Concavity between exact solutions for a sextic potential on the line

(a) A particle on the line has H = −d²/dx² + V with V = x⁶/4 − x⁴ − 4x² (ħ²/2m = 1). E₀ is its lowest energy. Enclose E₀ using nearby potentials whose lowest states are known in closed form.
(b) A particle on the line has H = −d²/dx² + V with V = x⁶/4 − x⁴ − 5x² (ħ²/2m = 1). E₀ is its lowest energy among odd states. The rest is as in (a).

Bounds, including those on roots, are rounded outwards (lower ones down, upper ones up). Gaps and percentages come from the rounded numbers as printed.

(a) The ground state has no node, so work among even states. By symmetry all formulas are written for x > 0.

Let λ be the coefficient of x² in V, here −4. The lowest level E(λ) is a minimum of linear functions, so it is concave. With φ = e^(x²/2 − x⁴/8),
  Hφ = [(λ + 1/2)x² − 1]φ
  H(x²φ) = [(λ + 5/2)x⁴ − 5x² − 2]φ
  H(x⁴φ) = [(λ + 9/2)x⁶ − 9x⁴ − 12x²]φ
  H(x⁶φ) = [(λ + 13/2)x⁸ − 13x⁶ − 30x⁴]φ
At λ = −2N − 1/2, H keeps polynomials of degree N in x², times φ. The N + 1 eigenfunctions so found have at most N nodes in x > 0, so they are the lowest.

N = 0, λ = −1/2: E = −1.

N = 1, λ = −5/2: the matrix [[−1, −2], [−2, −5]] has the characteristic polynomial E² + 6E + 1, with lowest root −3 − 2√2, between −5.8285 and −5.8284.

N = 2, λ = −9/2: the matrix [[−1, −2, 0], [−4, −5, −12], [0, −2, −9]] has the characteristic polynomial E³ + 15E² + 27E − 51, with lowest root between −12.5176 and −12.5175.

N = 3, λ = −13/2: the matrix [[−1, −2, 0, 0], [−6, −5, −12, 0], [0, −4, −9, −30], [0, 0, −2, −13]] has the characteristic polynomial (E² + 6E − 31)(E² + 22E + 33), with lowest root −11 − 2√22, between −20.3809 and −20.3808.

The chord from N = 1 to 2 lies under the curve, so E₀ ≥ (1/4)(−5.8285) + (3/4)(−12.5176) ≥ −10.8454. The chord from N = 3 to 2, continued, lies over it: E₀ ≤ (5/4)(−12.5175) − (1/4)(−20.3809) ≤ −10.5516. The chord from N = 0 to 1, continued, lies over it: E₀ ≤ (7/4)(−5.8284) − (3/4)(−1) ≤ −9.4497.

So −10.8454 ≤ E₀ ≤ −10.5516, a gap of 5.6% of the zero-point energy (5.28). Numerically (uncertified) E₀ ≈ −10.72201. On the same scale the lower bound misses it by 2.3%, and the upper bounds −10.5516 and −9.4497 by 3.2% and 24%.

(b) Writing ψ = xf(|x|) makes f a radial function in 3 dimensions, with ∇²f = f″ + 2f′/x and weight x². Below, x stands for |x|.

Let λ be the coefficient of x² in V, here −5. With φ = e^(x²/2 − x⁴/8),
  Hφ = [(λ + 3/2)x² − 3]φ
  H(x²φ) = [(λ + 7/2)x⁴ − 7x² − 6]φ
  H(x⁴φ) = [(λ + 11/2)x⁶ − 11x⁴ − 20x²]φ
  H(x⁶φ) = [(λ + 15/2)x⁸ − 15x⁶ − 42x⁴]φ
At λ = −2N − 3/2, H keeps polynomials of degree N in x², times φ.

N = 0, λ = −3/2: E = −3.

N = 1, λ = −7/2: the matrix [[−3, −6], [−2, −7]] has the characteristic polynomial (E + 1)(E + 9), with lowest root −9.

N = 2, λ = −11/2: the matrix [[−3, −6, 0], [−4, −7, −20], [0, −2, −11]] has the characteristic polynomial E³ + 21E² + 67E − 153, with lowest root between −16.3203 and −16.3202.

N = 3, λ = −15/2: the matrix [[−3, −6, 0, 0], [−6, −7, −20, 0], [0, −4, −11, −42], [0, 0, −2, −15]] has the characteristic polynomial E⁴ + 36E³ + 246E² − 1020E − 4815, with lowest root between −24.6763 and −24.6762.

The chord from N = 1 to 2 lies under the curve, so E₀ ≥ (1/4)(−9) + (3/4)(−16.3203) ≥ −14.4903. The chord from N = 3 to 2, continued, lies over it: E₀ ≤ (5/4)(−16.3202) − (1/4)(−24.6763) ≤ −14.2311. The chord from N = 0 to 1, continued, lies over it: E₀ ≤ (7/4)(−9) − (3/4)(−3) ≤ −13.5.

A rough trial state does no better. Take f = φ = x¹⁰ e^(−3x²/2), so that f′/φ = 10/x − 3x. Averaging over the normalized φ², ⟨xⁿ⁺²⟩/⟨xⁿ⟩ = (n + 23)/6, so ⟨1/x²⟩ = 2/7, ⟨x²⟩ = 23/6, ⟨x⁴⟩ = 575/36 and ⟨x⁶⟩ = 575/8. Then
  kinetic = ⟨9x² − 60 + 100/x²⟩ = 69/2 − 60 + 200/7 = 43/14
  potential = ⟨x⁶/4 − x⁴ − 5x²⟩ = 575/32 − 575/36 − 115/6 = −4945/288
and E₀ ≤ 43/14 − 4945/288 = −28423/2016 < −14.0987.

So −14.4903 ≤ E₀ ≤ −14.2311, a gap of 4.5% of the height above the bottom of the well (5.74). Numerically (uncertified) E₀ ≈ −14.38473. On the same scale the lower bound misses it by 1.8%, and the upper bounds −14.2311, −13.5000 and −14.0987 by 2.7%, 15% and 5.0%.